Error bounds on the spin population of C3 in the aniline radical cation

The aniline radical cation, C₆H₇N⁺, is the planar ring C(NH₂)–CH–CH–CH–CH–CH, numbered 1 to 6 in that order, with N7 on C1. The ring atoms lie on a circle in the yz plane, with z pointing from its centre to C1 and numbers increasing from +z towards +y, and outside bonds are radial (120° angles within substituents). Its bonds, and their symmetric copies, are C1–C2 = 1.44, C2–C3 = 1.38, C3–C4 = 1.42, C1–N7 = 1.34, N–H = 1.01 and C–H = 1.09 Å. Ĥ is the Coulomb Hamiltonian of 7 π electrons (42 more are frozen) in 7 orbitals: π₁² π₂² π₃² π₄¹ of Hartree–Fock (ROHF) in cc-pVDZ, and the 3 virtual π combinations closest to the STO-3G space. Its rounded integrals define a finite-basis problem, not the continuum one. Energies are in mEh, with totals counted from E(ROHF) = −285.510 Eh. The spin-averaged Fock levels are π₁ −738 (40% on N7), π₂ −629 (33% on N7), π₃ −541 (26% each on C2 and C6), π₄ −357 (37% on C4), π₅ 47 (39% on C1), π₆ 56 (26% each on C3 and C5) and π₇ 257 (17% each on C3 and C5). Percentages are uncertified weights of orbitals on atoms and, below, of vectors in excitations i → a of the ROHF determinant (only the largest are listed).

ψ is the lowest of 404 ²B₁ states (in C₂v), and A is the spin population of C3, n↑ − n↓ on that atom for the largest S_z, averaged over its C₂v images. Operators are projected on these states. Atomic orbitals are the valence STO-3G functions, projected on the active orbitals and Löwdin-orthogonalized. Enclose ⟨A⟩ in ψ from the means E, a and standard deviations σ, Δ of Ĥ, A in trial states φ: configuration interaction truncated by excitation rank. A sharp floor under the second level may be used. Bounds are rounded outwards. Widths are taken from the printed bounds; other table entries, intermediate steps and diagnostics use unrounded values.

As an exception, ratios quoted in the text come from the printed numbers. Bounds on sin θ are rounded up, and the worst-case cos θ down.

The one-electron matrix of n↑ has the rounded eigenvalues 0 (×5), 0.5 (×2). Filling the unrounded ones from either end with 4 up spins and 3 down spins gives A₋ = −1 ≤ A ≤ A₊ = 1. The determinant's Δ² = 0.304² is 45% π₃ → π₆, 21% π₂ → π₇ and 10% π₂ → π₅, and its σ² = 227² is 12% π₃² → π₆², 10% π₂ π₃ → π₆ π₇ and 9.9% π₂ → π₅. The second ²B₁ level (73% π₂ → π₄), rounded down, is β = 69. A verified Cholesky factorization of Ĥ − β plus a rank-one term proves that only ψ lies below it (this step needs the whole matrix, and is not timed below).

Write ψ = φ cos θ + χ sin θ, with χ ⊥ φ. Any admixture of levels above β adds to the spread of φ's energy, so (Temple, Eckart) tan θ ≤ σ/(β − E), which for CISD is 73.96/(69 + 64.6): at worst, sin θ = 0.485 and cos θ = 0.8745. If B ⪰ 0 has mean b in φ, Cauchy–Schwarz gives ⟨B⟩ ≥ ⟨ψ|B|φ⟩²/b ≥ (b cos θ − Δ sin θ)²/b for a positive bracket (Weinhold). Here a = −0.054 and Δ = 0.2925. For B = A + 1 the bracket is 0.946×0.8745 − 0.2925×0.485 = 0.685, so ⟨A⟩ ≥ −1 + 0.685²/0.946 ≈ −0.51. For B = 1 − A the bracket is 1.054×0.8745 − 0.2925×0.485 = 0.780, so ⟨A⟩ ≤ 1 − 0.780²/1.054 ≈ 0.43.

The same steps for each trial state, with the milliseconds taken to find it, give:
φ | dimension | ms | E | σ | a | Δ | sin θ ≤ | lower | upper
ROHF | 1 | <0.1 | 0.0 | 227 | 0.030 | 0.304 | 0.957 | A₋ | A₊
CIS | 15 | 0.2 | −14.5 | 209 | −0.056 | 0.247 | 0.929 | −0.99 | 0.98
CISD | 89 | 0.3 | −64.6 | 74.0 | −0.054 | 0.292 | 0.485 | −0.51 | 0.43
CISDT | 239 | 2 | −67.2 | 50.1 | −0.066 | 0.285 | 0.346 | −0.36 | 0.24
CISDTQ | 361 | 4 | −68.6 | 10.9 | −0.067 | 0.287 | 0.0787 | −0.12 | −0.01
CISDTQ5 | 399 | 5 | −68.7 | 4.87 | −0.067 | 0.287 | 0.0354 | −0.089 | −0.045

The ROHF value, 0.02999, is first excluded by CISDTQ, and CISDTQ5 proves that correlation in this space lowers ⟨A⟩ by 0.074 to 0.119. ⟨A⟩ is negative, as CISDTQ is the first to prove, which no single ROHF determinant can reproduce. The width at CISDTQ5 is 45% of 0.0973, the distance from ROHF's 0.0300 to the uncertified true −0.0673.

Diagonalization (uncertified) gives E₀ = −68.68 and ⟨A⟩ = −0.0673, and locates the slack. For some of the trial states, the table compares the bound on sin θ that an exact E₀ would allow with the true value, and then shows what the error χ is made of and how much it changes ⟨A⟩:
φ | E − E₀ | Eckart's √((E − E₀)/(β − E₀)) | true sin θ | χ | unsigned cosine of χ and (A − a)φ | linear term, sin 2θ ⟨χ, Aφ⟩ | ⟨A⟩ − a
CISD | 4.1 | 0.18 | 0.064 | 59% triples | 0.36 | −0.014 | −0.013
CISDT | 1.5 | 0.11 | 0.032 | 88% quadruples | 0.086 | −0.0016 | −0.0016
CISDTQ | 0.053 | 0.020 | 0.0050 | 82% 5-fold excitations | 0.084 | −0.00024 | −0.00024
CISDTQ5 | 0.0087 | 0.0080 | 0.0018 | 98% 6-fold excitations | 0.018 | −1.9×10⁻⁵ | −1.9×10⁻⁵

At CISDT, the bound on sin θ is 11 times the truth: it allows for an error only 138 above E₀, while the root-mean-square excitation is 1550. For CISDT, (A − a)φ is 90% singles and χ mainly quadruples, and taking the two as parallel overstates the linear term 12-fold.

With CISDTQ5's sin θ ≤ 0.0354, the same quantity at some other places (* averaged over equivalent places) is bounded too:
place | range | ROHF | a | Δ | lower | upper
C1 | [−1, 1] | 0.144 | 0.089 | 0.485 | 0.053 | 0.124
C2* | [−1, 1] | 0.133 | 0.198 | 0.374 | 0.170 | 0.226
C4 | [−1, 1] | 0.367 | 0.416 | 0.571 | 0.374 | 0.457
N7 | [−1, 1] | 0.162 | 0.233 | 0.496 | 0.196 | 0.269

This proves the order C3 < C1 < {C2, N7} < C4, whereas ROHF puts C1 above C2.